The spin of six strongly repelling electrons on an eight-dot piece of the triangular lattice

The dots, with one orbital each, lie on a triangular grid:

 1   2   3   4
       5   6   7
         8

The 12 nearest-neighbour bonds are 1–2–3–4, 5–6–7, 2–5, 3–5, 3–6, 4–6, 4–7, 5–8 and 6–8. The Hamiltonian is H = −t Σ hᵢⱼ + U Σ nᵢ↑nᵢ↓, where hᵢⱼ = Σσ (c†ᵢσ cⱼσ + h.c.) hops along a bond. Here t = −1, so energies are in units of |t|.

This finite Hubbard model holds six electrons, and E(S) is its lowest energy with total spin S. Which spin does the ground state have at large U, and from which U on can that be proved?

Each U that suffices for the proof is rounded up, as are bounds marked ≤, and any U up to which a trial state wins is rounded down. Ratios and percentages come from the printed numbers.

The one-electron levels are −1.96327, −1.67108, −1.37116, −0.80405, 0.06723, 0.80805, 1.46825 and 3.46602. The fully polarized state fills the lowest six, for an energy of −4.9343 at any U. Let T be the hopping, P project on states with no doubly occupied dot, and Q = 1 − P. At U = ∞ only PTP is left.

S | multiplets in P | in Q | lowest of T | lowest of PTP
0 | 140 | 1036 | −10.0110 | −4.857551
1 | 252 | 1260 | −9.4439 | −4.890586
2 | 140 | 280 | −7.7056 | −4.925013
3 | 28 | 0 | −4.9343 | −4.934269

The septet wins at U = ∞, and since that state feels no repulsion, its energy E* ≈ −4.934269 is an upper bound at every U. For another spin, let γ be the height of PTP above E*, and κ the depth of T below E*, so that Q(H − E*)Q ≥ U − κ. With B = QTP, the Schur complement shows that this spin lies above E* once U > κ + ‖B(PTP − E*)⁻¹B†‖, and more crudely once U > κ + ‖B‖²/γ. For S = 2 the crude value is about 2.7713 + 16.60/0.009256. Keeping all of QHQ gives the exact U at which the spin passes E*. Each value is rounded up and verified (3.1 s in all), and covers every larger U.

S | κ | γ | ‖B‖² | U that suffices: crude | with the resolvent | with all of QHQ
0 | 5.0767 | 0.076718 | 26.05 | 345 | 91.6 | 84.8
1 | 4.5096 | 0.043683 | 23.38 | 540 | 164 | 158
2 | 2.7713 | 0.009256 | 16.60 | 1797 | 249 | 245

So the ground state is a septet for every U ≥ 245. The crude test asks for 7.3 times that, and the resolvent for 1.02 times. Trial states show where full polarization fails. Moving the top electron to the lowest orbital with its spin reversed gains 2.7713, and costs U times the double occupancy Σ⟨nᵢ↑⟩⟨nᵢ↓⟩ = 0.710×0.050 + 0.521×0.194 + 0.732×0.271 + 0.583×0.034 + 0.601×0.014 + 0.644×0.268 + 0.669×0.128 + 0.539×0.041 ≈ 0.644. A Gutzwiller factor g on the doubly occupied amplitudes trades one for the other.

g | ⟨T⟩ − E* ≤ | double occupancy ≤ | beats E* for U <
1 | −2.7713 | 0.64368 | 4.30
0.7 | −2.5892 | 0.46955 | 5.51
0.5 | −2.1144 | 0.31112 | 6.79
0.3 | −1.1638 | 0.13985 | 8.32
0.2 | −0.4949 | 0.06739 | 7.34
0.1 | 0.2632 | 0.01775 | never

The best state with one reversed spin beats E* up to U = 244. The threshold for full polarization therefore lies between 244 and 245. The table's best Gutzwiller state gets to 3% of the latter. Uncertified values of E(S) − E*, for the spins that depend on U, are:

U | S = 0 | S = 1 | S = 2
10 | −0.723 | −0.770 | −0.442
20 | −0.299 | −0.350 | −0.204
50 | −0.057 | −0.104 | −0.057
100 | 0.012 | −0.027 | −0.016
200 | 0.045 | 0.010 | −0.002
500 | 0.064 | 0.030 | 0.005
1000 | 0.070 | 0.037 | 0.007

Other electron numbers N < 8 go the same way. Near ties at U = ∞ are left undecided.

N | E* | other S | κ | γ | ‖B‖² | U with the resolvent | with all of QHQ
2 | −3.6343 (S = 1) | 0 | 0.2922 | 0.2326 | 14.86 | 6.73 | 2.8
3 | −5.0055 (S = 3/2) | 1/2 | 0.5921 | 0.2182 | 16.11 | 9.87 | 5.99
4 | −5.8096 (S = 2) | 0 | 1.4591 | 0.2812 | 22.53 | 13.5 | 9.13
4 | the same | 1 | 1.1592 | 0.1167 | 16.79 | 19.7 | 15.8
5 | −5.7423 (S = 5/2) | 1/2 | 2.8976 | 0.1561 | 23.07 | 39.2 | 34.2
5 | the same | 3/2 | 2.0305 | 0.0136 | 16.82 | 174 | 170
7 | −3.466 (S = 5/2 or 7/2, within 0.01) | – | – | – | – | – | –